A waveguide of width 3 with one bulge

x | 0 | 1 | 3 | 6 | 10 | 12 | 13 | 15 | 19 | 20 | 22 | 26
ceiling | 3 | 2 | 2 | 3 | 4 | 4 | 3 | 3 | 2 | 3 | 2 | 3
floor | 0 | 1 | 1 | 0 | −1 | −1 | 0 | 0 | 1 | 0 | 1 | 0

Two hard walls run straight between these heights, and level beyond them. Bound the eigenvalues λₙ of −∇² below the continuum.

Bounds are rounded outwards (lower ones down, upper ones up), and all levels with the potential V are rounded down. Gaps and percentages come from the printed numbers.

The continuum's edge is π²/9 = 1.096623. A cross-section of width w costs at least V = π²/w², so the lowest level of −f″ + Vf is a lower bound. Trial states f(x) times the local transverse ground state instead see W = V + (π²(a² + ab + b²)/3 + (a − b)²/4)/w², where a and b are the floor's and ceiling's slopes. So every level of −f″ + Wf is an upper bound (Born–Huang).

x | w | a, b | Ww²
0 to 1 | 3 to 1 | 1, −1 | 4π²/3 + 1 = 14.16
1 to 3 | 1 | 0, 0 | π² = 9.870
3 to 6 | 1 to 3 | −1/3, 1/3 | 28π²/27 + 1/9 = 10.35
6 to 10 | 3 to 5 | −1/4, 1/4 | 49π²/48 + 1/16 = 10.14
10 to 12 | 5 | 0, 0 | π² = 9.870
12 to 13 | 5 to 3 | 1, −1 | 4π²/3 + 1 = 14.16
13 to 15 | 3 | 0, 0 | π² = 9.870
15 to 19 | 3 to 1 | 1/4, −1/4 | 49π²/48 + 1/16 = 10.14
19 to 20 | 1 to 3 | −1, 1 | 4π²/3 + 1 = 14.16
20 to 22 | 3 to 1 | 1/2, −1/2 | 13π²/12 + 1/4 = 10.94
22 to 26 | 1 to 3 | −1/4, 1/4 | 49π²/48 + 1/16 = 10.14

At the energy edge − κ², the solution that decays on the left starts with f′/f = κ. By Sturm, a level lies lower exactly if f has a node or ends with f′/f < −κ. In unit steps, integrate with each step's least V at κ = 0.74, and with its largest W at κ = 0.62. The integration carries unrounded values.

to x | w there | least V | f′/f | largest W | f′/f
1 | 1 | 1.097 | 0.740 | 14.159 | 3.664
2 | 1 | 9.870 | 3.045 | 9.870 | 3.027
3 | 1 | 9.870 | 3.053 | 9.870 | 3.026
4 | 5/3 | 3.553 | 1.763 | 10.346 | 3.104
5 | 7/3 | 1.813 | 1.178 | 3.725 | 1.766
6 | 3 | 1.097 | 0.821 | 1.900 | 1.150
7 | 7/2 | 0.806 | 0.602 | 1.126 | 0.752
8 | 4 | 0.617 | 0.421 | 0.828 | 0.501
9 | 9/2 | 0.487 | 0.250 | 0.634 | 0.277
10 | 5 | 0.395 | 0.069 | 0.501 | 0.038
11 | 5 | 0.395 | −0.087 | 0.395 | −0.305
12 | 5 | 0.395 | −0.275 | 0.395 | −1.004
13 | 3 | 0.395 | −0.617 | 1.573 | −1.552
14 | 3 | 1.097 | −0.317 | 1.097 | node
15 | 3 | 1.097 | 0.203 | 1.097 | –
16 | 5/2 | 1.097 | 0.570 | 1.622 | –
17 | 2 | 1.579 | 0.943 | 2.534 | –
18 | 3/2 | 2.467 | 1.352 | 4.506 | –
19 | 1 | 4.386 | 1.945 | 10.138 | –
20 | 3 | 1.097 | 0.908 | 14.159 | –
21 | 2 | 1.097 | 0.775 | 2.736 | –
22 | 1 | 2.467 | 1.337 | 10.942 | –
23 | 3/2 | 4.386 | 1.944 | 10.138 | –
24 | 2 | 2.467 | 1.415 | 4.506 | –
25 | 5/2 | 1.579 | 1.060 | 2.534 | –
26 | 3 | 1.097 | 0.802 | 1.622 | –

The first ends above −0.74 with no node, so no level is below 0.5490. The second has a node, so λ₁ ≤ 0.7123. These and finer steps give these levels, where with V only the first is a bound:

step | levels with V | with W
1 | 0.5568, 0.9384 | 0.7023
1/4 | 0.5869, 1.0057 | 0.6416
1/32 | 0.5979, 1.0293 | 0.6278, 1.09112

Cutting off a lead 1.5 widths down with a Robin wall of coefficient κ leaves a tail that costs at least its threshold minus κ². So λₙ is at least the smaller of that and the cut region's n-th level, which finite elements bound by Lehmann–Goerisch. The same functions, with tails that decay at the rate κ, give upper bounds. Binding is the edge minus the upper bound.

n | κ | lower | upper | binding/edge | gap/binding
1 | 0.6903 | 0.619899 | 0.619901 | 43.5% | 0.00042%
2 | 0.1597 | 1.07109 | 1.07110 | 2.33% | 0.039%

Neumann cuts at x = 0 and 26 leave level 3 at or above 1.465, so exactly two levels lie below the edge. Of the binding energies of the first two, in steps of 1/32, V gives 105% and 264%, and W gives 98% and 22%.